Weighted Anderson clusters for a spin-½ Heisenberg strip with four sites, two squares and four pentagons per cell

Each cell n ∈ ℤ has spins aₙ, bₙ, cₙ and dₙ of length ½ (ħ = 1), and

H = Σₙ [aₙ·cₙ + bₙ·dₙ + aₙ·dₙ + bₙ·cₙ + bₙ·aₙ₊₁ + dₙ·cₙ₊₁ + cₙ·bₙ₊₁].

Bound the ground-state energy per cell, e, by sharing each coupling among its copies in a finite cluster, equally and then optimally.

Gaps come from the printed, rounded bounds.

If the translates of K add up to H, then e is at least K's lowest level. All bounds are verified and rounded outwards. On the consecutive sites a₁, b₁, c₁, d₁, a₂, b₂, c₂ (written a₁…c₂), equal shares give

K = (1/2) (a₁·c₁ + a₂·c₂ + b₁·c₁ + b₂·c₂) + b₁·d₁ + a₁·d₁ + b₁·a₂ + d₁·c₂ + c₁·b₂.

The sectors of K begin at −2.7934 for total spin ½ (14 multiplets), −1.868 for 3/2 (14), −0.511 for 5/2 (6) and 1.75 for 7/2 (1). So e ≥ −2.794.

The lowest multiplet has ⟨a₁·c₁⟩ = −0.16 and ⟨a₂·c₂⟩ = −0.37; ⟨b₁·c₁⟩ = −0.10 and ⟨b₂·c₂⟩ = 0.03. To first order, moving part of a positive coupling to a copy with a higher mean raises the level. Optimizing and rounding gives

K = 0.9 a₁·c₁ + 0.1 a₂·c₂ + b₁·d₁ + a₁·d₁ + 0.2 b₁·c₁ + 0.8 b₂·c₂ + b₁·a₂ + d₁·c₂ + c₁·b₂.

The sectors of K begin at −2.7251 for total spin ½, −1.951 for 3/2, −0.466 for 5/2 and 1.75 for 7/2. So e ≥ −2.726. This cluster's −2.725 in the table below uses the shares before rounding.

Matrix-product states of bond dimension χ give e ≤ −1.852 (χ = 2), −2.228 (χ = 4), −2.279 (χ = 8), −2.300 (χ = 16), −2.302 (χ = 32) and −2.303 (χ = 48). For 12 of the 28 clusters tried, picked by their results, the table has the lower bound with equal shares, that level's total spin, and the bound with optimized shares. A gap is the distance to −2.303 as a fraction of |e| ≈ 2.303.

cluster | spins | states | equal shares | total spin | gap | optimized | gap | time
a₁…c₂ | 7 | 128 | −2.794 | ½ | 21% | −2.725 | 18% | 0.04 s
a₁…d₂ | 8 | 256 | −2.697 | 0 | 17% | −2.644 | 15% | 0.04 s
a₁…a₃ | 9 | 512 | −2.552 | ½ | 11% | −2.493 | 8.3% | 0.08 s
a₁…b₃ | 10 | 1024 | −2.621 | 0 | 14% | −2.456 | 6.6% | 0.2 s
b₁…c₃ | 10 | 1024 | −2.572 | 0 | 12% | −2.385 | 3.6% | 0.2 s
c₁…d₃ | 10 | 1024 | −2.621 | 0 | 14% | −2.456 | 6.6% | 0.2 s
d₁…a₄ | 10 | 1024 | −2.447 | 0 | 6.3% | −2.429 | 5.5% | 0.2 s
a₁…c₃ | 11 | 2048 | −2.485 | ½ | 7.9% | −2.382 | 3.4% | 0.3 s
b₁…a₄ | 12 | 4096 | −2.519 | 0 | 9.4% | −2.381 | 3.4% | 0.6 s
a₁…a₄ | 13 | 8192 | −2.457 | ½ | 6.7% | −2.366 | 2.7% | 1 s
b₁…c₄ | 14 | 16384 | −2.399 | 0 | 4.2% | −2.332 | 1.3% | 2 s
d₁…a₅ | 14 | 16384 | −2.398 | 1 | 4.1% | −2.356 | 2.3% | 3 s

So −2.332 ≤ e ≤ −2.303. The lower bound comes from the row b₁…c₄, by a separate certificate that is not printed. Optimized, b₁…c₃ already beats the −2.398 of 14 spins with equal shares.

On b₁…c₄, the rounded shares below, listed from left to right, prove e ≥ −2.334. This cluster's −2.332 in the table above uses the shares before rounding. At the optimum, some state of the lowest level gives all copies of a term one mean. The means are uncertified.

term | copies' means at equal shares | new shares | common mean at the optimum | trial state
aₙ·cₙ | −0.30, −0.19, −0.47 | 0.39, 0.55, 0.06 | −0.453 | −0.481
bₙ·dₙ | −0.47, −0.19, −0.30 | 0.06, 0.55, 0.39 | −0.453 | −0.481
aₙ·dₙ | −0.48, −0.48 | 0.5, 0.5 | −0.279 | −0.273
bₙ·cₙ | −0.27, −0.03, −0.03, −0.27 | 0.12, 0.38, 0.38, 0.12 | −0.220 | −0.257
bₙ·aₙ₊₁ | −0.27, −0.36, −0.45 | 0.28, 0.55, 0.17 | −0.382 | −0.359
dₙ·cₙ₊₁ | −0.45, −0.36, −0.27 | 0.17, 0.55, 0.28 | −0.382 | −0.359
cₙ·bₙ₊₁ | −0.47, −0.32, −0.47 | 0.29, 0.42, 0.29 | −0.161 | −0.093

Periodic rings have the uncertified energies per cell −2.2249 for 2 cells (above [−2.332, −2.303]), −2.3585 for 3 (below) and −2.3028 for 4 (above).

With coupling J on cₙ·bₙ₊₁, the cluster a₁…c₂ has these rounded best shares. The upper bounds use χ ≤ 16.

J | equal-share bound | shares of aₙ·cₙ | bₙ·cₙ | e ≥ | e ≤
0.25 | −2.462 | 0.15, 0.85 | 0.45, 0.55 | −2.426 | −2.294
0.5 | −2.482 | 0.44, 0.56 | 0.28, 0.72 | −2.443 | −2.285
1.5 | −3.155 | 1, 0 | 0.25, 0.75 | −3.072 | −2.375
2 | −3.523 | 1, 0 | 0.25, 0.75 | −3.431 | −2.564